Moment hierarchy for the transverse-field Ising ferromagnet on the frustrated bilayer kagome lattice, J = (−1, −1, −1), h = 7

Spins 1/2 with Pauli matrices X, Y, Z sit on the infinite frustrated bilayer kagome lattice. Its 2D cell has six sites (A1 to A6), and A3(−1,1) is A3 shifted by (−1,1) cells. Each cell's 27 bonds form three symmetry classes:
class 1, J₁ = −1: A1–A3, A1–A3(−1,1), A1–A5, A1–A5(0,1), A2–A4, A2–A4(1,−1), A2–A6, A2–A6(1,0), A3–A5, A3–A5(1,0), A4–A6, A4–A6(0,1) (in a layer, making separate nets)
class 2, J₂ = −1: A1–A4, A2–A3, A5–A6 (rungs, making dimers)
class 3, J₃ = −1: A1–A2, A1–A2(−1,1), A1–A6, A1–A6(0,1), A2–A5, A2–A5(1,0), A3–A4, A3–A4(1,−1), A3–A6, A3–A6(1,0), A4–A5, A4–A5(0,1) (diagonals between the layers, making a connected net)
H = Σ J ZᵢZⱼ − h Σ Xᵢ counts each bond once, with h = 7. Bound the ground-state energy per site, e.

Bounds and proved ranges are rounded outwards (lower ends down, upper ends up). Gaps and percentages come from the printed numbers.

Let z₁, z₂, z₃ be the means of ⟨ZZ⟩ over each class and x that of ⟨X⟩ over the sites. Then e = −2z₁ − 0.5 z₂ − 2z₃ − 7x. Squares give a first bound. Products are symmetrized, so that anticommuting strings cancel, and a string outside H is bounded by ±1.
Call A1 site 0 and A3, A5, A5(0,1), A3(−1,1), A4, A2, A6, A6(0,1), A2(−1,1) sites 1 to 9, with T₁ = Z₀Z₁+Z₀Z₂+Z₀Z₃+Z₀Z₄, T₂ = Z₀Z₅, T₃ = Z₀Z₆+Z₀Z₇+Z₀Z₈+Z₀Z₉ and T₄ = X₀. For V = −1.19 + 0.08 T₁ + 0.1 T₂ + 0.08 T₃ + T₄,
  0 ≤ V² = 1.4161 − 0.1904 T₁ − 0.238 T₂ − 0.1904 T₃ − 2.38 T₄ + 0.0064 T₁² + 0.016 T₁T₂ + 0.0128 T₁T₃ + 0.16 T₁T₄ + 0.01 T₂² + 0.016 T₂T₃ + 0.2 T₂T₄ + 0.0064 T₃² + 0.16 T₃T₄ + T₄².
On average T₁ = 4z₁, T₂ = z₂, T₃ = 4z₃, T₄ = x, T₁² ≤ 12 + 4z₁, T₁T₂ = 4z₃, T₁T₃ ≤ 8 + 4z₂ + 4z₃, T₁T₄ = 0, T₂² = 1, T₂T₃ = 4z₁, T₂T₄ = 0, T₃² ≤ 12 + 4z₁, T₃T₄ = 0 and T₄² = 1, so −0.6464 z₁ − 0.1868 z₂ − 0.6464 z₃ − 2.38 x ≥ −2.6821.
Multiplying by 50/17 gives e ≥ −7.88853 + R, with the remainder R = −0.09883 z₁ + 0.04942 z₂ − 0.09883 z₃ (rounded away from zero). Since z₁ ≤ 1, z₂ ≥ −1 and z₃ ≤ 1, R ≥ −0.24708. So e ≥ −8.1357.

Any state bounds e from above. These repeat a unit along the given cell vectors, perhaps with commuting or disjoint gates on top, so that interval arithmetic can evaluate them on the infinite lattice.
optimized unit | repeated by | e ≤
six unentangled spins | (1,0) (0,1) | −7.2222
six spins with 27 commuting gates exp(−iθSᶻSᶻ), one a bond, in local axes | (1,0) (0,1) | −7.2888
one 16-site and one 8-site cluster | (2,−2) (1,1) | −7.2631
one 16-site and one 8-site cluster joined by five 4-site gates | (2,−2) (1,1) | −7.2801

The matrix ⟨P†Q⟩ over any list of operators is positive semidefinite in every state. A ground state averaged over symmetries keeps its energy, so entries can be equated under translations and 24 point operations, and many vanish or coincide by spin symmetries and time reversal. Optimizing over the remaining entries, or moments, is a semidefinite program, whose dual certificate is verified in interval arithmetic. The list is centred on A1, with 1 included, and reach is the sum of an operator's sites' distances from the centre, in bonds. For example, with A1, A3, A4, A2 as sites 0 to 3, the matrix's real part includes
P \ Q | Z₀ | Z₁ | Z₂ | Z₃ | iY₀
Z₀ | 1 | z₁ | z₂ | z₃ | x
Z₁ | z₁ | 1 | z₃ | z₂ | 0
Z₂ | z₂ | z₃ | 1 | z₁ | 0
Z₃ | z₃ | z₂ | z₁ | 1 | 0
iY₀ | x | 0 | 0 | 0 | 1

rung | operators added (how many) | moments | e ≥ | relative gap to −7.2888 | uncertified z₁, z₂, z₃, x | seconds
1 | X, Y, Z to reach 1 (30); H's own bond strings to reach 1 (9) | 36 | −7.4753 | 2.6% | 0.38, 0.38, 0.38, 0.82 | <0.1
2 | X, Y, Z to reach 3 (162); H's own bond strings to reach 3 (61) | 351 | −7.3652 | 1.0% | 0.36, 0.38, 0.36, 0.82 | 0.4
3 | other Pauli strings on bonds to reach 2 (232) | 1375 | −7.3287 | 0.55% | 0.33, 0.34, 0.33, 0.83 | 3
4 | X, Y, Z to reach 5 (402); H's own bond strings to reach 4 (85); other Pauli strings on bonds to reach 3 (488) | 4162 | −7.3174 | 0.39% | 0.32, 0.34, 0.32, 0.84 | 44

Starting from rung 3's −7.3287, each group of operators is either dropped or extended by one shell, and the extensions' gains were used to choose rung 4:
operators | e ≥ if dropped | next reach (how many) | moments | e ≥ if extended
X, Y, Z | −7.4101 | 4 (270) | 1796 | −7.3233
H's own bond strings | −7.3289 | 4 (85) | 1541 | −7.3287
other Pauli strings on bonds | −7.3652 | 3 (488) | 2959 | −7.3234
Dropping X, Y, Z costs most, 0.0814 or 204% of that rung's gap.

Rung 4 raises the −8.1357 worked out above to −7.3174, with a separate certificate that isn't printed. So −7.3174 ≤ e ≤ −7.2888, which is 0.0666 to 0.0952 below the unentangled state's −7.2222. Quantum Monte Carlo on 864 sites at temperature 1/10 gives an uncertified −7.2960 ± 0.0018. Minimizing and maximizing a mean under rung 3 and e ≤ −7.2888 bounds it too.
symmetry-averaged mean | rung 4, uncertified | best trial state | proved range
z₁ | 0.325 | 0.337 | 0.164 to 0.480
z₂ | 0.340 | 0.347 | 0.170 to 0.495
z₃ | 0.325 | 0.337 | not run
x | 0.836 | 0.824 | 0.733 to 0.932
ZZ on A1–A3(−1,0) (2 steps) | 0.277 | not run | 0.087 to 0.458
ZZ on A1–A1(0,1) (2 steps) | 0.275 | not run | 0.086 to 0.457
ZZ on A1–A1(1,0) (3 steps) | 0.268 | not run | 0.061 to 0.458
ZZ on A1–A4(1,0) (3 steps) | 0.268 | not run | not run
ZZ on A1–A1(1,1) (4 steps) | 0.255 | not run | not run

At other values of h, rung 3 and a state with commuting gates, its repeating unit and angles chosen afresh for each row, give these bounds, beside the rung's uncertified means:
h | e ≥ | e ≤ | relative gap | z₁ | z₂ | z₃ | x | ZZ on A1–A3(−1,0)
1 | −4.5557 | −4.5555 | 0.0044% | 0.99 | 0.99 | 0.99 | 0.11 | 0.99
3 | −5.0039 | −5.0017 | 0.044% | 0.89 | 0.89 | 0.89 | 0.34 | 0.89
5 | −5.9176 | −5.9037 | 0.24% | 0.67 | 0.67 | 0.67 | 0.58 | 0.66
9 | −9.1779 | −9.1643 | 0.15% | 0.10 | 0.12 | 0.10 | 0.97 | 0.03
11 | −11.1327 | −11.1276 | 0.046% | 0.07 | 0.08 | 0.07 | 0.98 | 0.01
15 | −15.0895 | −15.0879 | 0.011% | 0.04 | 0.05 | 0.04 | 0.99 | 0.01